Which occupied and virtual blocks of T1 and T2 matter: 6 electrons in 6 orbitals of triplet meta-xylylene with its C5–C6–C7–H14 dihedral at 120°

Triplet meta-xylylene (C₈H₈, SMILES [CH2]c1cccc([CH2])c1, with its heavy atoms numbered from the left), turned about its C6–C7 bond so that the dihedral C5–C6–C7–H14 is 120° (from 180°). Bond lengths in Å: C2–C3 1.43; C6–C8, C2–C8 1.41. We keep 6 electrons in 6 localized ROHF/6-31G orbitals of the triplet, and freeze the other 50. Filled in the mean field: 1 = σ(C6–C8), 2 = π(C3–C2–C8). Half filled: 3 = p(C7), 4 = p(C1). Empty: 5 = π*(C3–C2–C8), 6 = σ*(C6–C8).

H = Σ h_pq E_pq + ½ Σ (pq|rs)(E_pq E_rs − δ_qr E_ps), where E_pq = a_p†a_q + b_p†b_q, and a and b annihilate up and down electrons. Our bounds are for this finite model, defined by these rounded integrals, with h_pq = h_qp, (pq|rs) = (qp|rs) = (rs|pq) and all others zero. Repulsion integrals under 5 were replaced by their mean field. All energies are in millihartree.
h11 = −2568, h22 = −1768, h33 = −1341, h44 = −1364, h55 = −1385, h66 = −1408, h12 = −1, h13 = 57, h16 = 54, h23 = 43, h24 = 32, h25 = 62, h34 = −21, h35 = 35, h36 = −74, h45 = 107
(11|11) = 726, (11|22) = 281, (11|33) = 278, (11|44) = 198, (11|55) = 296, (11|66) = 668, (22|22) = 374, (22|33) = 156, (22|44) = 287, (22|55) = 394, (22|66) = 283, (33|33) = 516, (33|44) = 126, (33|55) = 159, (33|66) = 281, (44|44) = 432, (44|55) = 302, (44|66) = 202, (55|55) = 436, (55|66) = 299, (66|66) = 666
(12|12) = 7, (13|13) = 9, (15|15) = 10, (16|16) = 151, (24|24) = 47, (25|25) = 88, (26|26) = 5, (36|36) = 7, (45|45) = 46, (56|56) = 8
(11|13) = −43, (11|16) = 6, (11|23) = −17, (11|24) = −47, (11|25) = 23, (11|34) = 9, (11|35) = −17, (11|36) = 27, (11|45) = −47, (22|13) = −14, (22|16) = −38, (22|25) = −73, (22|36) = 13, (22|45) = −6, (33|13) = 23, (33|16) = 29, (33|23) = −10, (33|24) = −21, (33|25) = 10, (33|35) = −10, (33|36) = −25, (33|45) = −20, (44|13) = −8, (44|16) = −22, (44|24) = 79, (44|25) = −15, (44|34) = 5, (44|36) = 8, (44|45) = 79, (55|13) = −16, (55|16) = −45, (55|25) = −88, (55|36) = 15, (66|13) = −37, (66|16) = 9, (66|23) = −17, (66|24) = −45, (66|25) = 21, (66|34) = 9, (66|35) = −17, (66|36) = 26, (66|45) = −46
(12|14) = −5, (12|15) = 8, (12|26) = −5, (12|56) = −6, (13|16) = 12, (13|36) = −6, (14|15) = −6, (15|26) = −6, (15|56) = −8, (16|23) = 6, (16|24) = 5, (16|34) = −5, (16|35) = 6, (16|36) = −16, (16|45) = 7, (24|25) = −12, (24|45) = 43, (25|45) = −9, (26|56) = 6

We want the energy E of the lowest triplet to within 0.1, using only some blocks of the three-index conditions. A block takes each factor from one class of the mean field's orbitals: occupied (o), {1,2}; singly occupied (s), {3,4}; virtual (v), {5,6}. The variational 2-RDM (two-electron reduced density matrix) lower bound, or bootstrap, is a semidefinite program. Its unknowns are the one- and two-body moments (expectation values), and it minimizes ⟨H⟩ under conditions that the true state meets. The moments that it finds, the minimizer, need not be those of any state. They can be taken real, and averaged over spin rotations. For an open shell, averaging over rotations makes the program smaller but the bound weaker. We start with the sum rules ⟨N⟩ = 6, ⟨E_pq N⟩ = 6⟨E_pq⟩ and ⟨S²⟩ = 2, and with ⟨O†O⟩ ≥ 0 for every O that removes two electrons (the P condition), adds two (Q) or moves one (G). At each step we try further conditions, shortlist them, and from that list keep the cheapest that meets the target, or else the cheapest that gains at least three quarters as much as the best. A new block can be a matrix of its own, or share one with other blocks, which adds the entries between them. If it joins the last matrix that we kept, we count only the rise in cost.

For orbital 1, say, α1 = a1†a1, β1 = b1†b1, α1′ = 1 − α1, n1 = E11, m1 = 2 − n1, q1 = n1 − 1, S1 is its spin, and z1, s1 and d1 project on zero, single and double occupation. A configuration lists the number of electrons in each orbital. The upper bound comes from a trial state, here the lowest triplet eigenvector, at −7286.328. Its main configurations, with their weights rounded down, are 221100 96.3%, 211110 1.8%, 201120 1.0%, 021102 0.41%, 211200 0.17%, 221010 0.07%. Numbers are computed in floating point unless they are called proved. Proved bounds are rounded outwards. Unproved energies and gains can be off by 1 in their last digit, as we round them so that they add up. Working uses the printed numbers, an expectation value given without working uses the unrounded moments, and a 0 may be a small number rounded.

Step 1. P, Q and G give −7289.166, which leaves a gap of 2.838. We show a few of the moments, rounded, in units of 10⁻⁴. We mostly pick ones that differ a lot from the trial state's, or that a test below depends on.
moment | meaning | trial state | minimizer
d5 | π*(C3–C2–C8) doubly occupied | 107 | 204
m2n5 | holes in π(C3–C2–C8) times electrons in π*(C3–C2–C8) | 618 | 829
S2·S3 | spin correlation of π(C3–C2–C8) and p(C7) | 38 | 100
S2·S5 | spin correlation of π(C3–C2–C8) and π*(C3–C2–C8) | 46 | 5
S3·S5 | spin correlation of p(C7) and π*(C3–C2–C8) | 31 | 89
E52 | an electron from π(C3–C2–C8) to π*(C3–C2–C8) | −76 | −86
E52² | a pair from π(C3–C2–C8) to π*(C3–C2–C8) | −2016 | −2285
Against the trial state, the minimizer changes the terms of H that move no electrons by +5.38. Among the others, it saves most on moving a pair from π(C3–C2–C8) to π*(C3–C2–C8) (−2.37), then an electron from π(C3–C2–C8) to π*(C3–C2–C8) (−2.28), then an electron from p(C1) to π*(C3–C2–C8) (−0.84).

To find the numbered tests, we scan thousands of simple three-index inequalities at the minimizer, and pick a few that it breaks, favouring short ones with a large estimated gain.

Erdahl's T1 condition is ⟨O†O + OO†⟩ ≥ 0 for any sum O of products of three annihilators. The three-body terms cancel.
(1) This tests the spins and occupations of π(C3–C2–C8), p(C1) and π*(C3–C2–C8) with the T1 operators u = a2a4b5, v = a2b4a5 and w = b2a4a5, writing (u,v) for ⟨u†v + vu†⟩.
(u,u) = ⟨α2α4β5 + α2′α4′β5′⟩ = ⟨α2′ − α2′α4 − α2′β5 + α4β5⟩ = 232 − 166 − 209 + 149 = 6
(v,v) = ⟨α2β4α5 + α2′β4′α5′⟩ = ⟨α2′ − α2′β4 − α2′α5 + β4α5⟩ = 232 − 88 − 205 + 149 = 88
(w,w) = ⟨β2α4α5 + β2′α4′α5′⟩ = ⟨β2′ − β2′α4 − β2′α5 + α4α5⟩ = 232 − 88 − 209 + 60 = −5, which is already impossible
(u,v) = ⟨−a4†b5†b4a5⟩ = −90
(u,w) = ⟨−a2†b5†b2a5⟩ = 4
(v,w) = ⟨−a2†b4†b2a4⟩ = −78
For O = u + v + w, (O,O) = 6 + 88 + (−5) + 2(−90) + 2(4) + 2(−78) = −239, which is impossible. The trial state gives 1.5.

T2 is like T1, but for products of a creator followed by two annihilators.
(2) This tests the spins and occupations of π(C3–C2–C8), p(C7) and π*(C3–C2–C8) with the T2 operators u = a3†a2a5 and v = b3†b2a5.
(u,u) = ⟨α2α3′α5 + α2′α3α5′⟩ = ⟨α5 + α2′α3 − α2′α5 − α3α5⟩ = 224 + 83 − 205 − 142 = −40, which is already impossible
(v,v) = ⟨β2β3′α5 + β2′β3α5′⟩ = ⟨α5 + β2′β3 − β2′α5 − β3α5⟩ = 224 + 83 − 209 − 82 = 16
(u,v) = ⟨a2†b3†b2a3⟩ = −67
For O = u + v, (O,O) = −40 + 16 + 2(−67) = −158, which is impossible. The trial state gives 33.

A condition's cost is its number of Lagrange multipliers: one for an equation or inequality, and r(r + 1)/2 for each spin block with r rows, which makes 2034 for P, Q and G. Its least eigenvalue is that of its matrix at the current minimizer, in the moments' units, with a row for each distinct product of operators. Its gain is the rise in the bound when we add it and solve again.
condition | cost | least eigenvalue | gain
T1 on ooo | 3 | 9737 | 0.000
T1 on oos | 39 | 4781 | 0.000
T1 on oov | 39 | −5.6 | 0.071
T1 on oss | 39 | −0.95 | 0.001
T1 on osv | 172 | −105 | 0.978
T1 on ovv | 39 | −4.2 | 0.031
T1 on sss | 3 | 0.40 | 0.000
T1 on ssv | 39 | −1.1 | 0.000
T1 on svv | 39 | 4797 | 0.000
T1 on vvv | 3 | 9753 | 0.000
T2 on o†oo | 39 | −0.93 | 0.001
T2 on o†os | 172 | −108 | 0.347
T2 on o†ov | 172 | −9.5 | 0.093
T2 on o†ss | 39 | −0.58 | 0.000
T2 on o†sv | 172 | 4781 | 0.000
T2 on o†vv | 39 | 9742 | 0.000
T2 on s†oo | 39 | 4781 | 0.000
T2 on s†os | 172 | 7.4 | 0.000
T2 on s†ov | 172 | −104 | 0.634
T2 on s†ss | 39 | −0.29 | 0.000
T2 on s†sv | 172 | 1.5 | 0.000
T2 on s†vv | 39 | 4797 | 0.000
T2 on v†oo | 39 | 9733 | 0.000
T2 on v†os | 172 | 4781 | 0.000
T2 on v†ov | 172 | −8.8 | 0.061
T2 on v†ss | 39 | −0.26 | 0.000
T2 on v†sv | 172 | −99 | 0.377
T2 on v†vv | 39 | −1.3 | 0.000
We keep T1 on osv, and the gap falls to 1.860.

Step 2. The unit is now 10⁻⁵.
moment | meaning | trial state | minimizer
d6 | σ*(C6–C8) doubly occupied | 442 | 482
m2n6 | holes in π(C3–C2–C8) times electrons in σ*(C6–C8) | 52 | 917
n5n6 | electrons in π*(C3–C2–C8) times electrons in σ*(C6–C8) | 51 | 971
E52² | a pair from π(C3–C2–C8) to π*(C3–C2–C8) | −20160 | −22950
E21E65 | electrons from σ(C6–C8) to π(C3–C2–C8) and from π*(C3–C2–C8) to σ*(C6–C8) | 274 | 756

(3) This tests the amplitude for moving two electrons from σ(C6–C8) and π*(C3–C2–C8) to π(C3–C2–C8) and σ*(C6–C8) with the T1 operators u = a1b2a6 and v = a1b1a5.
(u,u) = ⟨α1β2α6 + α1′β2′α6′⟩ = ⟨α6 + α1′β2′ − α1′α6 − β2′α6⟩ = 486 + 179 − 483 − 235 = −53, which is already impossible
(v,v) = ⟨α1β1α5 + α1′β1′α5′⟩ = ⟨α5 + α1′β1′ − α1′α5 − β1′α5⟩ = 2205 + 487 − 202 − 187 = 2303
(u,v) = ⟨a6†b2†b1a5⟩ = 291
For O = 7u − v, (O,O) = 49(−53) + 2303 − 14(291) = −4368, which is impossible. The trial state gives 1595.

(4) This tests the amplitude for moving two electrons from σ(C6–C8) and π*(C3–C2–C8) to π(C3–C2–C8) and σ*(C6–C8) with the T2 operators u = b6†a1a6 and v = b5†a2a6.
(u,u) = ⟨α1α6β6′ + α1′α6′β6⟩ = ⟨α6 − α1′α6 + α1′β6 − α6β6⟩ = 486 − 483 + 482 − 482 = 3
(v,v) = ⟨α2β5′α6 + α2′β5α6′⟩ = ⟨α6 + α2′β5 − α2′α6 − β5α6⟩ = 486 + 1945 − 223 − 247 = 1961
(u,v) = ⟨−a2†b6†b5a1⟩ = −291
For O = 10u + v, (O,O) = 100(3) + 1961 + 20(−291) = −3559, which is impossible. The trial state gives 1319.

From here on we list a block on its own only if its least eigenvalue is negative, and among the six lowest for single blocks. We try only a few shared matrices: up to five that add a block to the last matrix that we kept and, from step 3, up to two that pair new blocks of the other type, T1 or T2. Where there are more to choose from, we compare their least eigenvalues, and favour low ones. We solve with 32 conditions, and list 11.
condition | cost | least eigenvalue | gain
T1 on oov | 39 | −132 | 0.117
T1 on ovv | 39 | −59 | 0.056
T1 on ssv | 39 | −64 | 0.004
T2 on o†ov | 172 | −89 | 0.111
T2 on o†ss | 39 | −54 | 0.003
T2 on v†ov | 172 | −142 | 0.118
T1 on osv and oov in one matrix | 183 | −191 | 0.213
T1 on osv and oss in one matrix | 183 | −141 | 0.016
T1 on osv and ovv in one matrix | 183 | −190 | 0.102
T1 on osv and ssv in one matrix | 183 | −180 | 0.022
T1 on osv and svv in one matrix | 183 | −71 | 0.027
The last addition has raised the gain of T1 on oov from 0.071 to 0.117. We keep T1 on osv and oov in one matrix, and the gap falls to 1.647.

Step 3.
moment | meaning | trial state | minimizer
z1 | σ(C6–C8) empty | 441 | 482
m2q3 | holes in π(C3–C2–C8) times excess electrons in p(C7) | 2 | 293
S2·S4 | spin correlation of π(C3–C2–C8) and p(C1) | −838 | −492
S3·S5 | spin correlation of p(C7) and π*(C3–C2–C8) | 312 | 54
E52² | a pair from π(C3–C2–C8) to π*(C3–C2–C8) | −20160 | −22962

(5) This tests a diagonal element of T1 on π(C3–C2–C8) and p(C7), with u = a2a3b3.
(u,u) = ⟨α2α3β3 + α2′α3′β3′⟩ = ⟨α2′ − α2′α3 − α2′β3 + α3β3⟩ = 2262 − 1111 − 1298 + 23 = −124, which is impossible. The trial state gives 7.4.

(6) This tests the amplitude for moving two electrons from σ(C6–C8) and π*(C3–C2–C8) to π(C3–C2–C8) and σ*(C6–C8) with the T2 operators u = b1†a1a6 and v = b2†a1a5.
(u,u) = ⟨α1β1′α6 + α1′β1α6′⟩ = ⟨α1′ − α1′β1′ − α1′α6 + β1′α6⟩ = 485 − 482 − 472 + 470 = 1
(v,v) = ⟨α1β2′α5 + α1′β2α5′⟩ = ⟨α1′ − α1′β2′ − α1′α5 + β2′α5⟩ = 485 − 118 − 121 + 1939 = 2185
(u,v) = ⟨−a6†b2†b1a5⟩ = −243
For O = 13u + v, (O,O) = 169(1) + 2185 + 26(−243) = −3964, which is impossible. The trial state gives 1766.

We solve with 33 conditions, and list 13.
condition | cost | least eigenvalue | gain
T1 on oss | 39 | −126 | 0.028
T1 on ovv | 39 | −87 | 0.032
T2 on o†ov | 172 | −38 | 0.083
T2 on v†ov | 172 | −23 | 0.025
T2 on v†ss | 39 | −109 | 0.020
T2 on v†vv | 39 | −51 | 0.002
T1 on osv, oov and oos in one matrix | 251 | −61 | 0.037
T1 on osv, oov and oss in one matrix | 251 | −161 | 0.088
T1 on osv, oov and ovv in one matrix | 251 | −137 | 0.163
T1 on osv, oov and ssv in one matrix | 251 | −44 | 0.039
T1 on osv, oov and svv in one matrix | 251 | −139 | 0.097
T2 on v†ss and v†sv in one matrix | 355 | −162 | 0.033
T2 on o†ss and v†ss in one matrix | 146 | −136 | 0.029
We keep T1 on osv, oov and ovv in one matrix, and the gap falls to 1.484.

Step 4.
moment | meaning | trial state | minimizer
z1 | σ(C6–C8) empty | 441 | 476
S2·S4 | spin correlation of π(C3–C2–C8) and p(C1) | −838 | −535
S4·S5 | spin correlation of p(C1) and π*(C3–C2–C8) | −991 | −641
E52² | a pair from π(C3–C2–C8) to π*(C3–C2–C8) | −20160 | −22840
E21E65 | electrons from σ(C6–C8) to π(C3–C2–C8) and from π*(C3–C2–C8) to σ*(C6–C8) | 274 | 494
Against the trial state, the minimizer changes the terms of H that move no electrons by +1.81. Among the others, it saves most on moving a pair from π(C3–C2–C8) to π*(C3–C2–C8) (−2.36).

(7) This tests the amplitude for moving two electrons from σ(C6–C8) and π*(C3–C2–C8) to π(C3–C2–C8) and σ*(C6–C8) with the T2 operators u = b1†a1a6, v = b1†a1a5 and w = b2†a1a5.
(u,u) = ⟨α1β1′α6 + α1′β1α6′⟩ = ⟨α1′ − α1′β1′ − α1′α6 + β1′α6⟩ = 480 − 476 − 468 + 466 = 2
(v,v) = ⟨α1β1′α5 + α1′β1α5′⟩ = ⟨α1′ − α1′β1′ − α1′α5 + β1′α5⟩ = 480 − 476 − 69 + 58 = −7, which is already impossible
(w,w) = ⟨α1β2′α5 + α1′β2α5′⟩ = ⟨α1′ − α1′β2′ − α1′α5 + β2′α5⟩ = 480 − 52 − 69 + 1923 = 2282
(u,v) = ⟨−a6†a5α1′ + a6†a5β1′⟩ = −4 + 3 = −1
(u,w) = ⟨−a6†b2†b1a5⟩ = −189
(v,w) = ⟨b2†b1α1′ − b2†b1α5⟩ = 4 − 3 = 1
For O = 16u + 3v + w, (O,O) = 256(2) + 9(−7) + 2282 + 96(−1) + 32(−189) + 6(1) = −3407, which is impossible. The trial state gives 2320.

We solve with 32 conditions, and list 11.
condition | cost | least eigenvalue | gain
T1 on oss | 39 | −45 | 0.007
T2 on o†ov | 172 | −14 | 0.058
T2 on v†ov | 172 | −1.9 | 0.001
T2 on v†ss | 39 | −30 | 0.003
T1 on osv, oov, ovv and oos in one matrix | 319 | −217 | 0.274
T1 on osv, oov, ovv and oss in one matrix | 319 | −62 | 0.052
T1 on osv, oov, ovv and sss in one matrix | 67 | −27 | 0.004
T1 on osv, oov, ovv and ssv in one matrix | 319 | −44 | 0.036
T1 on osv, oov, ovv and svv in one matrix | 319 | −173 | 0.226
T2 on o†ss and v†ss in one matrix | 146 | −59 | 0.009
T2 on s†sv and v†ss in one matrix | 355 | −41 | 0.004
We keep T1 on osv, oov, ovv and oos in one matrix, and the gap falls to 1.210.

Step 5.
moment | meaning | trial state | minimizer
m1m2 | holes in σ(C6–C8) times holes in π(C3–C2–C8) | 50 | 190
m1n6 | holes in σ(C6–C8) times electrons in σ*(C6–C8) | 1784 | 1847
S2·S4 | spin correlation of π(C3–C2–C8) and p(C1) | −838 | −643
S4·S5 | spin correlation of p(C1) and π*(C3–C2–C8) | −991 | −739
E52² | a pair from π(C3–C2–C8) to π*(C3–C2–C8) | −20160 | −22178

(8) This tests the amplitude for moving a pair from σ(C6–C8) to π(C3–C2–C8) with the T2 operators u = b2†a1a6, v = b1†a1a5 and w = b1†a2a6.
(u,u) = ⟨α1β2′α6 + α1′β2α6′⟩ = ⟨α1′ − α1′β2′ − α1′α6 + β2′α6⟩ = 475 − 49 − 463 + 37 = 0
(v,v) = ⟨α1β1′α5 + α1′β1α5′⟩ = ⟨α1′ − α1′β1′ − α1′α5 + β1′α5⟩ = 475 − 468 − 51 + 41 = −3, which is already impossible
(w,w) = ⟨β1′α2α6 + β1α2′α6′⟩ = ⟨α2′ − β1′α2′ + β1′α6 − α2′α6⟩ = 2192 − 49 + 461 − 50 = 2554
(u,v) = ⟨−a6†b1†b2a5⟩ = −1
(u,w) = ⟨−a2†b2†b1a1⟩ = −116
(v,w) = ⟨a2†a6†a5a1⟩ = 54
For O = 19u − 12v + w, (O,O) = 361(0) + 144(−3) + 2554 − 456(−1) + 38(−116) − 24(54) = −3126, which is impossible. The trial state gives 4600.

We solve with 31 conditions, and list 10.
condition | cost | least eigenvalue | gain
T1 on oss | 39 | −2.3 | 0.000
T2 on o†ov | 172 | −8.7 | 0.019
T2 on v†ov | 172 | −1.9 | 0.001
T1 on osv, oov, ovv, oos and ooo in one matrix | 83 | −22 | 0.046
T1 on osv, oov, ovv, oos and oss in one matrix | 387 | −120 | 0.090
T1 on osv, oov, ovv, oos and sss in one matrix | 83 | −24 | 0.014
T1 on osv, oov, ovv, oos and ssv in one matrix | 387 | −189 | 0.272
T1 on osv, oov, ovv, oos and svv in one matrix | 387 | −451 | 0.608
T2 on o†os and s†ss in one matrix | 355 | −50 | 0.001
T2 on o†ov and s†os in one matrix | 664 | −20 | 0.071
We keep T1 on osv, oov, ovv, oos and svv in one matrix, and the gap falls to 0.602.

Step 6. The unit is now 10⁻⁴.
moment | meaning | trial state | minimizer
s3 | p(C7) singly occupied | 9998 | 9986
s4 | p(C1) singly occupied | 9968 | 9952
q3q4 | excess electrons in p(C7) times excess electrons in p(C1) | 0 | −10
E52² | a pair from π(C3–C2–C8) to π*(C3–C2–C8) | −2016 | −2079
E42q3 | an electron from π(C3–C2–C8) to p(C1), times excess electrons in p(C7) | 0 | 17

(9) This tests the amplitude for moving an electron from π(C3–C2–C8) to p(C1) with the T1 operators u = a3b3a4, v = a2a3b3 and w = a3b3a5.
(u,u) = ⟨α3β3α4 + α3′β3′α4′⟩ = ⟨1 − α3 − β3 − α4 + α3β3 + α3α4 + β3α4⟩ = 2
(v,v) = ⟨α2α3β3 + α2′α3′β3′⟩ = ⟨α2′ − α2′α3 − α2′β3 + α3β3⟩ = 3
(w,w) = ⟨α3β3α5 + α3′β3′α5′⟩ = ⟨1 − α3 − β3 − α5 + α3β3 + α3α5 + β3α5⟩ = 10
(u,v) = ⟨−a4†a2 + a4†a2α3 + a4†a2β3⟩ = 8
(u,w) = ⟨−a5†a4 + a5†a4α3 + a5†a4β3⟩ = 6
(v,w) = ⟨−a5†a2 + a5†a2α3 + a5†a2β3⟩ = 0
For O = 3u − 2v − w, (O,O) = 9(2) + 4(3) + 10 − 12(8) − 6(6) + 4(0) = −92, which is impossible. The trial state gives 12.5.

We solve with 30 conditions, and list 9.
condition | cost | least eigenvalue | gain
T2 on o†ov | 172 | −1.1 | 0.025
T2 on v†ov | 172 | −0.10 | 0.000
T1 on osv, oov, ovv, oos, svv and ooo in one matrix | 99 | −1.8 | 0.053
T1 on osv, oov, ovv, oos, svv and oss in one matrix | 455 | −10 | 0.125
T1 on osv, oov, ovv, oos, svv and sss in one matrix | 99 | −5.0 | 0.014
T1 on osv, oov, ovv, oos, svv and ssv in one matrix | 455 | −20 | 0.150
T1 on osv, oov, ovv, oos, svv and vvv in one matrix | 99 | −0.82 | 0.019
T2 on o†os and s†ss in one matrix | 355 | −11 | 0.002
T2 on o†ov and s†os in one matrix | 664 | −2.3 | 0.088
The last addition has raised the gain of T2 on o†ov and s†os in one matrix from 0.071 to 0.088. We keep T1 on osv, oov, ovv, oos, svv and ssv in one matrix, and the gap falls to 0.452.

Step 7.
moment | meaning | trial state | minimizer
q3q4 | excess electrons in p(C7) times excess electrons in p(C1) | 0 | −4
S2·S3 | spin correlation of π(C3–C2–C8) and p(C7) | 38 | 28
S3·S4 | spin correlation of p(C7) and p(C1) | 2430 | 2464
E54 | an electron from p(C1) to π*(C3–C2–C8) | −385 | −416
E54q3 | an electron from p(C1) to π*(C3–C2–C8), times excess electrons in p(C7) | 0 | 14
Against the trial state, the minimizer changes the terms of H that move no electrons by +1.06. Among the others, it saves most on moving an electron from p(C1) to π*(C3–C2–C8) (−0.30), then a pair from π(C3–C2–C8) to π*(C3–C2–C8) (−0.26), then two electrons from σ(C6–C8) and π(C3–C2–C8) to π*(C3–C2–C8) and σ*(C6–C8) (−0.19).

(10) This tests the amplitude for moving an electron from p(C1) to π*(C3–C2–C8) with the T1 operators u = a3b3a4 and v = a3b3a5.
(u,u) = ⟨α3β3α4 + α3′β3′α4′⟩ = ⟨1 − α3 − β3 − α4 + α3β3 + α3α4 + β3α4⟩ = 2
(v,v) = ⟨α3β3α5 + α3′β3′α5′⟩ = ⟨1 − α3 − β3 − α5 + α3β3 + α3α5 + β3α5⟩ = 3
(u,v) = ⟨−a5†a4 + a5†a4α3 + a5†a4β3⟩ = 7
For O = u − v, (O,O) = 2 + 3 − 2(7) = −9, which is impossible. The trial state gives 1.9.

We solve with 28 conditions, and list 8.
condition | cost | least eigenvalue | gain
T2 on o†ov | 172 | −0.83 | 0.014
T2 on v†ov | 172 | −0.10 | 0.000
T1 on osv, oov, ovv, oos, svv, ssv and ooo in one matrix | 115 | −1.2 | 0.041
T1 on osv, oov, ovv, oos, svv, ssv and oss in one matrix | 523 | −36 | 0.142
T1 on osv, oov, ovv, oos, svv, ssv and sss in one matrix | 115 | −7.0 | 0.071
T1 on osv, oov, ovv, oos, svv, ssv and vvv in one matrix | 115 | −0.74 | 0.018
T2 on o†os and s†ss in one matrix | 355 | −2.1 | 0.000
T2 on o†ov and s†os in one matrix | 664 | −2.0 | 0.069
We keep T1 on osv, oov, ovv, oos, svv, ssv and oss in one matrix, and the gap falls to 0.310.

We stop here, at our limit of seven steps.

T2′ extends T2 by letting each of its two squares add its own single annihilators, on any of the same orbitals, to O.
These seven additions cost 2290, and fall short of the target. For comparison, P, Q and G would leave 0.255 with all of T1 at a cost of 2695, or 0.012 with all of T2′ at a cost of 30201.

For the member of the multiplet with Sz = S, which S₊ annihilates, instead of the average over rotations, P, Q and G alone would cost 5772 and leave an energy gap of 0.434.

For the conditions that we kept, the Lagrange multipliers write H as a constant plus terms with nonnegative expectation values (a sum-of-squares certificate, too long to print). Rounding them and the trial state, checking in exact arithmetic and rounding the result outwards proves −7286.639 ≤ E ≤ −7286.327.
Evaluating the certificate in the trial state shows where the remaining gap is, rounded so as to add up: 0.025 in P, 0.008 in Q, 0.100 in G and 0.177 in T1 on osv, oov, ovv, oos, svv, ssv and oss in one matrix.